29 free fermions in a polyomino of 16 squares

A · · · ·
B · C · ·
D E F G H
I J K L ·
M N O P ·

A to P are unit squares. Spinless fermions fill the lowest 29 levels λₙ of the continuum −∇² in their union, which has hard walls. Bound each level and the total energy. Which level is sin πx sin πy?

Bounds are rounded outwards (lower ones down, upper ones up). Gaps and percentages come from the printed bounds.

With area 16, the Li–Yau bound on the sum is 2π×29²/16 ≥ 330.2. Cutting the region into rectangles, and freeing each side that isn't entirely wall, lowers every level. A rectangle's levels are π² times the sum of (half-waves/length)² along x and y:

piece | size | hard on | levels/π²
AB | 1×2 | left, right, top | 1 + (1/4)² = 17/16; 1 + (3/4)² = 25/16; 1 + (5/4)² = 41/16; too high: 1 + (7/4)² = 65/16
C | 1×1 | left, right, top | 1 + (1/2)² = 5/4; too high: 1 + (3/2)² = 13/4
DEFGIJKLMNOP | 4×3 | left, bottom | (1/8)² + (1/6)² = 25/576; (3/8)² + (1/6)² = 97/576; (1/8)² + (1/2)² = 17/64; (3/8)² + (1/2)² = 25/64; (5/8)² + (1/6)² = 241/576; (5/8)² + (1/2)² = 41/64; (1/8)² + (5/6)² = 409/576; (7/8)² + (1/6)² = 457/576; (3/8)² + (5/6)² = 481/576; (7/8)² + (1/2)² = 65/64; (5/8)² + (5/6)² = 625/576; (9/8)² + (1/6)² = 745/576; (1/8)² + (7/6)² = 793/576; (7/8)² + (5/6)² = 841/576; (3/8)² + (7/6)² = 865/576; (9/8)² + (1/2)² = 97/64; (5/8)² + (7/6)² = 1009/576; (11/8)² + (1/6)² = 1105/576; (9/8)² + (5/6)² = 1129/576; (7/8)² + (7/6)² = 1225/576; (11/8)² + (1/2)² = 137/64; (1/8)² + (3/2)² = 145/64; (3/8)² + (3/2)² = 153/64; (11/8)² + (5/6)² = 1489/576; too high: (9/8)² + (7/6)² = 1513/576
H | 1×1 | right, bottom, top | (1/2)² + 1 = 5/4; too high: (3/2)² + 1 = 13/4

Hard partitions raise every level:

piece | size | levels/π²
AB | 1×2 | 1 + (1/2)² = 5/4; 1 + 1 = 2; 1 + (3/2)² = 13/4; too high: 2² + (1/2)² = 17/4
C, H | 1×1 | 1 + 1 = 2; too high: 1 + 2² = 5
DEFGIJKLMNOP | 4×3 | (1/4)² + (1/3)² = 25/144; (1/2)² + (1/3)² = 13/36; (1/4)² + (2/3)² = 73/144; (3/4)² + (1/3)² = 97/144; (1/2)² + (2/3)² = 25/36; (3/4)² + (2/3)² = 145/144; (1/4)² + 1 = 17/16; 1 + (1/3)² = 10/9; (1/2)² + 1 = 5/4; 1 + (2/3)² = 13/9; (3/4)² + 1 = 25/16; (5/4)² + (1/3)² = 241/144; (1/4)² + (4/3)² = 265/144; 1 + 1 = 2; (5/4)² + (2/3)² = 289/144; (1/2)² + (4/3)² = 73/36; (3/4)² + (4/3)² = 337/144; (3/2)² + (1/3)² = 85/36; (5/4)² + 1 = 41/16; (3/2)² + (2/3)² = 97/36; 1 + (4/3)² = 25/9; (1/4)² + (5/3)² = 409/144; (1/2)² + (5/3)² = 109/36; (7/4)² + (1/3)² = 457/144; (3/2)² + 1 = 13/4; too high: (3/4)² + (5/3)² = 481/144

Crouzeix–Raviart levels μₙ on triangles of diameter at most h give 1/λₙ ≤ 1/μₙ + (0.1893h)² (Liu). This proves λ₃₅ ≥ 35.3, which lets the Lehmann–Goerisch method turn 34 piecewise polynomial Ritz functions into lower bounds. Level by level, there are four lower bounds and two upper ones:

n | ≥ cut | ≥ enclosing 5×5 box | ≥ Liu | ≥ Lehmann | ≤ Ritz | ≤ partitioned
1 | 0.42 | 0.78 | 1.63 | 1.64098 | 1.64099 | 1.72
2 | 1.66 | 1.97 | 3.44 | 3.45253 | 3.45254 | 3.57
3 | 2.62 | 1.97 | 4.66 | 4.68591 | 4.68593 | 5.01
4 | 3.85 | 3.15 | 6.38 | 6.41352 | 6.41354 | 6.65
5 | 4.12 | 3.94 | 6.43 | 6.46145 | 6.46147 | 6.86
6 | 6.32 | 3.94 | 9.06 | 9.11706 | 9.11708 | 9.94
7 | 7.00 | 5.13 | 9.27 | 9.35098 | 9.35101 | 10.49
8 | 7.83 | 5.13 | 10.25 | 10.32232 | 10.32234 | 10.97
9 | 8.24 | 6.71 | 11.00 | 11.06488 | 11.06489 | 12.34
10 | 10.02 | 6.71 | 11.94 | 12.00884 | 12.00886 | 12.34
11 | 10.48 | 7.10 | 12.39 | 12.47285 | 12.47287 | 14.26
12 | 10.70 | 7.89 | 13.89 | 13.97773 | 13.97775 | 15.43
13 | 12.33 | 7.89 | 14.42 | 14.53157 | 14.53160 | 16.52
14 | 12.33 | 9.86 | 15.44 | 15.54281 | 15.54284 | 18.17
15 | 12.76 | 9.86 | 16.27 | 16.38585 | 16.38588 | 19.74
16 | 13.58 | 10.26 | 16.82 | 16.94186 | 16.94188 | 19.74
17 | 14.41 | 10.26 | 18.29 | 18.45405 | 18.45408 | 19.74
18 | 14.82 | 11.44 | 19.50 | 19.66214 | 19.66219 | 19.74
19 | 14.95 | 11.44 | 19.60 | 19.73920 | 19.73921 | 19.81
20 | 15.42 | 12.63 | 19.68 | 19.85559 | 19.85563 | 20.02
21 | 17.28 | 13.42 | 21.98 | 22.19079 | 22.19090 | 23.10
22 | 18.93 | 13.42 | 22.71 | 22.96524 | 22.96531 | 23.31
23 | 19.34 | 14.60 | 24.05 | 24.28348 | 24.28367 | 25.30
24 | 20.99 | 14.60 | 24.66 | 24.90238 | 24.90259 | 26.60
25 | 21.12 | 15.79 | 25.28 | 25.56663 | 25.56682 | 27.42
26 | 22.36 | 15.79 | 26.51 | 26.83646 | 26.83675 | 28.04
27 | 23.59 | 16.18 | 27.27 | 27.58760 | 27.58805 | 29.89
28 | 25.29 | 16.18 | 28.95 | 29.32701 | 29.32762 | 31.33
29 | 25.51 | 17.76 | 29.52 | 29.91402 | 29.91489 | 32.08

Below, bracketing sums the cut and partitioned columns, and the finer Liu row and the last row sum theirs. The other rows are separate runs. Rows with a polynomial degree use Lehmann–Goerisch and Ritz, on meshes that are plain or graded towards the re-entrant corners. Liu's totals are compared with the last upper bound.

method | size | total ≥ | total ≤ | gap/upper | time
bracketing | 4 and 4 pieces | 378 | 511 | 26% | –
Liu, h = 0.35 | 724 edges | 418.4 | – | 12% | 0.1 s
Liu, h = 0.088 | 12112 edges | 471.2 | – | 0.94% | 3.0 s
degree 2 | 213 functions | no bound, as Ritz value 34 is 36.61 | 495.6 | – | 30 ms
degree 3 | 511 functions | 471.9 | 476.9 | 1.0% | 60 ms
degree 3, graded | 919 functions | 473.5 | 476.4 | 0.61% | 0.1 s
degree 5, graded | 3811 functions | 475.6557 | 475.6592 | 0.00074% | 0.6 s

The function sin πx sin πy vanishes on every grid line, so 2π² = 19.739… is an exact level. Only the enclosure of λ₁₉ contains it, so it is that level, and simple. It has 16 nodal domains, where Courant's theorem allows 19.